The second [3,1]S° level of four electrons on a many-valley donor of charge 8, from its neighbours in Z

In an isotropic effective-mass model, four electrons with spin and valley labels are bound to a fixed charge Z = 8. In the continuum and in effective hartree, H = Σᵢ(pᵢ²/2 − 8/rᵢ) + Σᵢ<ⱼ 1/rᵢⱼ. The sector [3,1]S° has an orbital function of Young symmetry [3,1] (three electrons can share an orbital, but not four), L = 0 and odd parity, with multiplets at E₁ ≤ E₂ ≤ …. Separate calculations give lower bounds on Y = E₁ + E₂ for two other values of the attracting charge Z, and for each two orthonormal trial states whose sums have kinetic energy at most T, ⟨Σ1/rᵢ⟩ at least A and repulsion at most B:
Z | Y ≥ | T | A | B
6 | −47.9224 | 47.9030 | 17.2576 | 7.7401
10 | −142.3545 | 142.3213 | 29.9516 | 14.8740
For Z = 8 it's also known that −44.8020 ≤ E₁ ≤ −44.7351.
What do these prove about E₂ at Z = 8, with no new integrals?

Bounds are rounded outwards (lower ones down, upper ones up), with square roots rounded up and Y/Z² down. Gaps come from the printed bounds.

E₂ isn't a minimum over states, but by Ky Fan's principle Y is a minimum over orthonormal pairs (in one component of each multiplet), so each row gives an upper bound T − 8A + B. Shrinking all lengths by s makes that s²T − s(8A − B), whose least value is −(8A − B)²/(4T).
From Z = 6: 8A − B = 130.3207, so Y ≤ −82.4177 as it stands, and Y ≤ −88.6347 at s ≈ 1.3603.
From Z = 10: 8A − B = 224.7388, so Y ≤ −82.4175 as it stands, and Y ≤ −88.7209 at s ≈ 0.7895.

Without repulsion the sector begins with 1s2p²3p at −51.5556; 1s2p²4p at −50, so Y ≥ −(457/288)Z² ≥ −101.5556. Gaps below are measured from −88.7209, relative to the 12.8347 between these two.

1. In lengths 1/Z, H/Z² has a unit attracting charge and a positive repulsion of strength 1/Z. So Y/Z² can only rise as Z falls, and Y ≥ (4/5)² × (−142.3545) ≥ −91.1069, a gap of 19%.
2. A minimum of linear functions of Z is concave, and lies above its chords. As 8 = (1/2)·6 + (1/2)·10, Y ≥ (1/2)(−47.9224) + (1/2)(−142.3545) ≥ −95.1385, a gap of 50%. Even −(457/288)Z² alone would lose (457/288) × 2 × 2 = 6.35 to this chord, against the 6.42 lost here.
3. Likewise Y/Z² is concave in 1/Z. As 1/8 = (3/8)/6 + (5/8)/10, Y ≥ 64[(3/8)(−1.3311778) + (5/8)(−1.4235450)] ≥ −88.8901, a gap of 1.3%.
4. By the dilation above, √(−Y) is a maximum of the linear functions (ZA − B)/(2√T), so it's convex in Z. Then √(−Y) ≤ (1/2) × 6.922601 + (1/2) × 11.931241, and Y ≥ −88.8669, a gap of 1.1%.
5. Its slope never exceeds the limit √(457/288), so Z = 6 alone gives √(−Y) ≤ 6.922601 + 2 × 1.259685, and Y ≥ −89.1509, a gap of 3.4%.

Thus −88.8669 ≤ Y ≤ −88.7209, by step 4. Subtracting the opposite bounds on E₁ gives −44.1318 ≤ E₂ ≤ −43.9189, and E₂ − E₁ ≥ 0.6033. Uncertified, an interpolation of separate variational energies at Z = 4, 6, 10 and 18 gives Y ≈ −88.7650, and step 4 with those energies as inputs gives −88.8404. So of the gap of 0.1460, about 0.0441 is in the borrowed trial states, 0.0754 in the chord and 0.0265 in the given lower bounds.